Building the Kantorovich potential of four electrons on 8 sites of a triangular lattice

A finite lattice model has four electrons, at most one per site. Along two unit vectors at 60°, the sites are A (0,0), B (1,0), C (2,0), D (1,1), E (2,1), F (0,2), G (1,2), H (0,3):

  A B C
     D E
    F G
     H

The Coulomb pair energy 36/r is rounded to w = 36, 21, 18, 14, 12 at squared distances r² = 1, 3, 4, 7, 9. The mean occupations are ρ = A 0.25, B 0.35, C 0.6, D 0.6, E 0.95, F 0.35, G 0.6, H 0.3. A plan is a mixture of configurations (lists of occupied sites) with these means, and V is the least mean repulsion of any plan. No quantum state with these occupations has less.

The pair energies are
   B  C  D  E  F  G  H
A 36 18 21 14 18 14 12
B    36 36 21 21 18 14
C       36 36 18 21 14
D          36 36 36 21
E             21 36 18
F                36 36
G                   36

Given any potential u on the sites, call a configuration's repulsion minus its sum of u its net energy. If c is the lowest of the 70 net energies, averaging gives V ≥ c + Σ u_i ρ_i. Start from the Hartree potential Σ_{j≠i} w_ij ρ_j, rounded: u = A 68, B 95, C 96, D 114, E 88, F 97, G 102, H 80. The lowest is BCFG, with c = 150 − 95 − 96 − 97 − 102 = −240, so V ≥ −240 + 379 = 139.

If every lowest configuration has at most k electrons in a set S, but ρ(S) > k, raising u on S by δ gains δ(ρ(S) − k), until a fuller configuration ties. Each step scans many sets for an S with a large gain. It lists the configurations that are lowest, then one that ties with them soonest and its present net energy.
1. S = CE has ρ = 1.55 but gets 1 from BCFG. ACEF has 2 there, at 125 − 68 − 96 − 88 − 97 = −224, so δ = 16. Now u = (68, 95, 112, 114, 104, 97, 102, 80), c = −256, V ≥ 147.8.
2. S = DEG has ρ = 2.15 but gets 1 from ACEF, BCFG. ACDG has 2 there, at 146 − 68 − 112 − 114 − 102 = −250, so δ = 6. Now u = (68, 95, 112, 120, 110, 97, 108, 80), c = −262, V ≥ 154.7.
3. S = DEG has ρ = 2.15 but gets at most 2 from ACDG, ACEF, BCFG. BDEG has 3 there, at 183 − 95 − 120 − 110 − 108 = −250, so δ = 12. Now u = (68, 95, 112, 132, 122, 97, 120, 80), c = −286, V ≥ 156.5.
4. S = ABCEF has ρ = 2.5 but gets 2 from ACDG, BDEG. ACEG has 3 there, at 139 − 68 − 112 − 122 − 120 = −283, so δ = 3. Now u = (71, 98, 115, 132, 125, 100, 120, 80), c = −292, V ≥ 158.
5. S = ABFH has ρ = 1.25 but gets 1 from ACDG, ACEG, BDEG, CEFG. BEFG has 2 there, at 153 − 98 − 125 − 100 − 120 = −290, so δ = 2. Now u = (73, 100, 115, 132, 125, 102, 120, 82), c = −294, V ≥ 158.5.
6. S = ADEFH has ρ = 2.45 but gets 2 from ACDG, ACEG, BDEG, BEFG, CEFG. ADEG has 3 there, at 157 − 73 − 132 − 125 − 120 = −293, so δ = 1. Now u = (74, 100, 115, 133, 126, 103, 120, 83), c = −296, V ≥ 158.95.
7. S = ABCDEF has ρ = 3.1 but gets 3 from ACDG, ACEG, ADEG, BDEG, BDEH, BEFG, CDEH, CEFG. CDEF has 4 there, at 183 − 115 − 133 − 126 − 103 = −294, so δ = 2. Now u = (76, 102, 117, 135, 128, 105, 120, 83), c = −302, V ≥ 159.15.

The lowest configurations can now be mixed into ρ, and such a plan attains the bound:
probability | configuration | repulsion | sum of u
0.3 | CDEH | 36 + 36 + 14 + 36 + 21 + 18 = 161 | 463
0.25 | BEFG | 21 + 21 + 18 + 21 + 36 + 36 = 153 | 455
0.15 | ACEG | 18 + 14 + 14 + 36 + 21 + 36 = 139 | 441
0.1 | BDEG | 36 + 21 + 18 + 36 + 36 + 36 = 183 | 485
0.1 | CDEF | 36 + 36 + 18 + 36 + 36 + 21 = 183 | 485
0.05 | ACDG | 18 + 21 + 14 + 36 + 21 + 36 = 146 | 448
0.05 | ADEG | 21 + 14 + 14 + 36 + 36 + 36 = 157 | 459
Hence V = 0.3·161 + 0.25·153 + 0.15·139 + 0.1·183 + 0.1·183 + 0.05·146 + 0.05·157 = 159.15, which is 30.29 below the mean field, Σ_{i<j} w_ij ρ_i ρ_j ≈ 189.44. Relative to that 30.29, the gap was 67% initially, 15% after step 2, 3.8% after step 4 and 0.66% after step 6.

Since c doesn't depend on ρ, the same u is a tangent bound for every other density:
charge moved | tangent bound | exact | an optimal plan
0.1 from F to H | 159.15 − 0.1·22 = 156.95 | 156.95 | 0.4 CDEH + 0.25 BEFG + 0.15 ACEG + 0.1 BDEG + 0.05 ACDG + 0.05 ADEG
0.2 from D to G | 159.15 − 0.2·15 = 156.15 | 157.3 | 0.2 ACEG + 0.2 BEFG + 0.2 CDEH + 0.15 CEFG + 0.1 BDEG + 0.05 ADEG + 0.05 BEGH + 0.05 CDGH
0.25 from B to C | 159.15 + 0.25·15 = 162.9 | 162.9 | 0.3 CDEH + 0.25 CEFG + 0.15 ACEG + 0.1 BDEG + 0.1 CDEF + 0.05 ACDG + 0.05 ADEG
0.3 from H to C | 159.15 + 0.3·34 = 169.35 | 170.6 | 0.35 CDEF + 0.25 BCEG + 0.15 ACEG + 0.1 BDEG + 0.05 ACDE + 0.05 ACDG + 0.05 CDEG